Bounds on the spin states of a ligand-centred triangle of three spin-1 ions

The cluster has eight orbitals and 10 electrons, with model parameters in eV:
- ions A, B and C: orbitals d₁ and d₂ at ε = −2.4; U = 4, J = 0.8
- ligand L: orbitals x and y at ε = 0; no interaction
Each atom has Σ εᵢnᵢ + U Σ nᵢ↑nᵢ↓, plus Kanamori's (U − 5J/2)nᵢnⱼ − 2J Sᵢ·Sⱼ + J(c†ᵢ↑c†ᵢ↓cⱼ↓cⱼ↑ + h.c.) for each pair of its orbitals. The hopping −t Σσ (c†ᵢσ cⱼσ + h.c.) has t = 0.8 for A(d₁)–L(x); t = −0.4 for B(d₁)–L(x) and C(d₁)–L(x); t = 0.69 for B(d₁)–L(y); t = −0.69 for C(d₁)–L(y).

E(S) is this finite model's lowest energy with total spin S, measured from −9.6 eV, the rounded minimum without hopping. Which spin is lowest, and how much of the Hilbert space does a proof need?

Bounds are rounded outwards (lower ones down, upper ones up, after a tiny safety margin that can shift even round values). Differences and percentages come from the printed numbers.

Write n(s) for an atom with n electrons and spin s. The atomic multiplets used below are
- A, B and C: 1(1/2) at −2.4; 2(1) at −3.2; 2(0) at −1.6; 3(1/2) at 0.8
- L: 0 for any filling

Sort the states of spin S into classes by the multiplet on each atom, merging classes that differ by a symmetry of the bond pattern. If a state's parts have lengths xₖ, then ⟨H⟩ ≥ Σ fₖxₖ² − 2Σ τₖₗxₖxₗ, where fₖ is class k's atomic energy and τₖₗ, for l < k, is the norm of the hopping between two classes. So this comparison matrix's lowest eigenvalue bounds E(S) from below. H also conserves the parity of the electron count in each of {A(d₁), B(d₁), C(d₁), L(x), L(y)}, A(d₂), B(d₂) and C(d₂), so each parity sector can have its own matrix, and E(S) is at least the least of their bounds. Numerically a lowest state lies in (odd, odd, odd, odd) for S = 0 and 3. There the matrix has 14 classes for S = 0 and three classes for S = 3.

class | A B C L | f | τ to earlier rows, S = 0 | τ to earlier rows, S = 3 | x² at the bound, S = 0 | true weight
1 | 2(1) 2(1) 2(1) 4(0) | 0 | – | – | 0.831 | 0.892
2 | 2(1) 2(1) 2(0) 4(0) | 1.6 | – | no such state | 0.026 | <10⁻⁵
3 | 3(1/2) 2(1) 2(1) 3(1/2) | 4 | 1.38 to 1, 0.800 to 2 | 1.38 to 1 | 0.126 | 0.102
4 | 2(0) 2(0) 2(0) 4(0) | 4.8 | – | no such state | <10⁻⁵ | <10⁻⁵
5 | 3(1/2) 2(1) 1(1/2) 4(0) | 4.8 | 1.06 to 3 | no such state | 0.006 | 0.002
6 | 3(1/2) 2(1) 2(0) 3(1/2) | 5.6 | 1.13 to 2, 0.566 to 5 | no such state | 0.003 | 0.00007
7 | 3(1/2) 2(0) 1(1/2) 4(0) | 6.4 | 0.980 to 6 | no such state | 0.0001 | <10⁻⁵
8 | 3(1/2) 2(0) 2(0) 3(1/2) | 7.2 | 1.38 to 4, 0.692 to 7 | no such state | <10⁻⁵ | <10⁻⁵
9 | 3(1/2) 3(1/2) 2(1) 2(0) | 8 | 1.31 to 3, 0.692 to 6 | no such state | 0.004 | 0.002
10 | 3(1/2) 3(1/2) 2(1) 2(1) | 8 | 1.06 to 3, 0.799 to 6 | 1.38 to 3 | 0.003 | 0.002
11 | 3(1/2) 3(1/2) 1(1/2) 3(1/2) | 8.8 | 0.893 to 5, 0.893 to 7, 0.800 to 9, 0.980 to 10 | no such state | 0.0004 | 0.00007
12 | 3(1/2) 3(1/2) 2(0) 2(0) | 9.6 | 1.20 to 6, 0.893 to 8, 0.800 to 11 | no such state | 0.00009 | <10⁻⁵
13 | 3(1/2) 3(1/2) 2(0) 2(1) | 9.6 | 0.565 to 6, 1.20 to 8, 0.566 to 11 | no such state | 0.00003 | <10⁻⁵
14 | 3(1/2) 3(1/2) 3(1/2) 1(1/2) | 12 | 0.978 to 9, 1.20 to 10, 0.978 to 12, 0.691 to 13 | no such state | 0.0001 | 0.00006

With their entries unrounded, the matrices' lowest eigenvalues are at least −0.5387 and −0.4525. Next, keep all states below a cut in f. Alone they give an upper bound. Keeping their coupling to the rest, whose own block is replaced by floors from its comparison matrix, gives a lower bound. For S = 0 the cuts keep 1, 7, 114, 589 and 1071 of 1176 states. The last row is a verified diagonalization, and the others took 19 s in all.

method | E(0) | E(1) | E(2) | E(3)
classes by charge alone | ≥ −0.9612 | ≥ −0.8206 | ≥ −0.6663 | ≥ −0.4587
classes by multiplet | ≥ −0.6021 | ≥ −0.6282 | ≥ −0.6197 | ≥ −0.4587
classes by multiplet and parity | ≥ −0.5387 | ≥ −0.5536 | ≥ −0.5540 | ≥ −0.4525
cut at 1 eV | [−0.539, 0.001] | [−0.554, 0.001] | [−0.554, 0.001] | [−0.453, 0.001]
cut at 3 eV | [−0.539, 0.001] | [−0.554, 0.001] | [−0.554, 0.001] | [−0.453, 0.001]
cut at 6 eV | [−0.4922, −0.4371] | [−0.4894, −0.4362] | [−0.4693, −0.4343] | [−0.4525, −0.4315]
cut at 10 eV | [−0.4682, −0.4674] | [−0.4657, −0.4651] | [−0.4605, −0.4600] | [−0.4525, −0.4524]
cut at 16 eV | [−0.4682, −0.4681] | [−0.4657, −0.4656] | [−0.4605, −0.4604] | [−0.4525, −0.4524]
all states | [−0.46819, −0.46818] | [−0.46570, −0.46569] | [−0.46046, −0.46045] | [−0.45246, −0.45245]

For S = 0 the multiplet bound in the sector shown misses the last row's upper end by 0.07052 eV, or 15% of |E(0)|, which measures the gain from hopping. Making the true state's couplings between classes all negative changes nothing, so the slack comes from its parts not attaining the norms and floors. The ground state is a singlet, and the triplet is 2.48 to 2.50 meV higher. Given its upper bound, the rows down to the cut at 10 eV already exclude the other spins shown. Comparing the bounds by multiplet and parity with each other would wrongly favour S = 2.

With every hopping scaled, the bound by multiplet and parity and a numerical eigenvector give these brackets.

factor | E(0) | E(1) | E(2) | E(3) | width/|E(0)|
0.25 | [−0.03012, −0.02983] | [−0.03016, −0.02982] | [−0.03018, −0.02980] | [−0.02977, −0.02976] | 0.97%
0.5 | [−0.1234, −0.1188] | [−0.1241, −0.1186] | [−0.1243, −0.1183] | [−0.11778, −0.11777] | 3.9%
1.5 | [−1.349, −1.030] | [−1.449, −1.020] | [−1.401, −0.997] | [−0.96034, −0.96033] | 31%
2 | [−2.565, −1.784] | [−3.170, −1.759] | [−2.626, −1.702] | [−1.59443, −1.59442] | 44%